The magnetization curve of the spin-(½, 3/2, ½) Heisenberg three-leg triangular strip

Each cell n ∈ ℤ has spins aₙ, bₙ and cₙ of lengths ½, 3/2 and ½ (ħ = 1), and

H = H₀ − h Sᶻ_total, with H₀ = Σₙ [aₙ·aₙ₊₁ + bₙ·bₙ₊₁ + cₙ·cₙ₊₁ + 2 (aₙ·bₙ + bₙ·cₙ + bₙ·aₙ₊₁ + cₙ·bₙ₊₁)].

Bound M, the ground state's Sᶻ per cell, for h ≥ 0.

Bounds on energies, M and h are rounded outwards (lower ones down, upper ones up). Widths come from the printed bounds.

Let e(h) be the ground-state energy per cell. At h = 4, the translates of

K = a₁·a₂ + b₁·b₂ + c₁·c₂ + 0.5 a₁·b₁ + 1.5 a₂·b₂ + 1.5 b₁·c₁ + 0.5 b₂·c₂ + 2 b₁·a₂ + 2 c₁·b₂ − 0.25 aᶻ₁ − 3.75 aᶻ₂ − 2 bᶻ₁ − 2 bᶻ₂ − 3.75 cᶻ₁ − 0.25 cᶻ₂

add up to H. The lowest sectors of K begin at −8.314 for total Sᶻ = 0 (52 states), −8.461 for 1 (46), −8.246 for 2 (32) and −7.799 for 3 (17). So e(4) ≥ −8.461.

Below, L ≤ e comes in the same way from clusters of up to eight spins, with the best added operator that cancels between translates. These are separate certificates, which are not printed, and L(4) = −7.931 improves on the bound from K. A matrix-product state with ⟨H₀⟩ ≤ ε and magnetization m (both rounded safely) gives e ≤ U = ε − hm, rounded up. Reversing all spins shows that M ≥ 0 for h > 0. A ground state at h is a trial state at h′, so (h′ − h)M ≤ U(h) − L(h′), and the best h′ on each side gives the last column. A cluster certificate proves M = 2.5 for h > 10.515.

h | ε | m | U | L | proved M
0 | −6.2243 | 0 | −6.2243 | −6.41 | within ±0.29
1 | −6.0851 | 0.25 | −6.3351 | −6.519 | 0 to 0.47
2 | −5.6952 | 0.5 | −6.6952 | −6.796 | 0.17 to 0.60
3 | −5.6952 | 0.5 | −7.1952 | −7.287 | 0.39 to 0.74
4 | −4.4914 | 0.8333 | −7.8246 | −7.931 | 0.53 to 0.97
5 | −4.4914 | 0.8333 | −8.6579 | −8.788 | 0.72 to 1.22
6 | −2.7183 | 1.1666 | −9.7179 | −9.873 | 0.92 to 1.44
7 | −0.4981 | 1.5 | −10.9981 | −11.148 | 1.12 to 1.67
8 | 1.4494 | 1.75 | −12.5506 | −12.665 | 1.40 to 1.95
9 | 2.7153 | 1.9009 | −14.3928 | −14.498 | 1.72 to 2.07
10 | 4.431 | 2.0802 | −16.371 | −16.453 | 1.87 to 2.38
11 | 8.75 | 2.5 | −18.75 | −18.75 | 2.5

The trial states stay at m ≈ 1/2 (1/5 of saturation) from h = 2 to 3, but with U − L up to 0.1008 there, M is held only loosely. The trial state at h = 2 has, averaged over n, ⟨aᶻₙ⟩ = −0.169, ⟨bᶻₙ⟩ = 0.837, ⟨cᶻₙ⟩ = −0.169, ⟨aₙ·aₙ₊₁⟩ = 0.088, ⟨bₙ·bₙ₊₁⟩ = 1.040, ⟨cₙ·cₙ₊₁⟩ = 0.088, ⟨aₙ·bₙ⟩ = −0.864, ⟨bₙ·cₙ⟩ = −0.864, ⟨bₙ·aₙ₊₁⟩ = −0.864 and ⟨cₙ·bₙ₊₁⟩ = −0.864.

The trial states stay at m ≈ 5/6 (1/3 of saturation) from h = 4 to 5, but with U − L up to 0.1301 there, M is held only loosely. The trial state at h = 4 has, averaged over n, ⟨aᶻₙ⟩ = 0.085, ⟨bᶻₙ⟩ = 0.664, ⟨cᶻₙ⟩ = 0.085, ⟨aₙ·aₙ₊₁⟩ = 0.019, ⟨bₙ·bₙ₊₁⟩ = 0.085, ⟨cₙ·cₙ₊₁⟩ = 0.019, ⟨aₙ·bₙ⟩ = −0.577, ⟨bₙ·cₙ⟩ = −0.577, ⟨bₙ·aₙ₊₁⟩ = −0.577 and ⟨cₙ·bₙ₊₁⟩ = −0.577.

At h = 3, the rows 2 and 4 give (−6.796 + 7.1952)/1 ≤ M ≤ (−7.1952 + 7.931)/1. That interval depends on the cluster (a run of sites in the order a₁, b₁, c₁, a₂, …) as follows.

best of up to three clusters of each length, by the sum of both L | L(2) | L(4) | M(3) | width, as a part of saturation | time
b₁…a₃ | −7.124 | −8.264 | 0.07 to 1.07 | 40% | 0.4 s
b₁…b₃ | −6.796 | −7.931 | 0.39 to 0.74 | 14% | 5 s

The rounded table can't prove an exactly flat plateau, but it limits how wide one can be. A state of magnetization M has ⟨H₀⟩ ≥ L + hM for every row of the first table. To be a ground state it must lie at or below every trial energy, which is possible only between the fields listed here for chosen values of M.

M | ⟨H₀⟩ ≥ | lowest h | highest h
1/2 | −5.787 | (−5.787 + 6.0851)/(0.5 − 0.25) ≥ 1.19 | (−4.4914 + 5.787)/(0.8333 − 0.5) ≤ 3.89
5/6 | −4.59767 | (−4.59767 + 5.6952)/(5/6 − 0.5) ≥ 3.29 | (−2.7183 + 4.59767)/(1.1666 − 5/6) ≤ 5.64
3/2 | −0.648 | (−0.648 + 2.7183)/(1.5 − 1.1666) ≥ 6.20 | (2.7153 + 0.648)/(1.9009 − 1.5) ≤ 8.39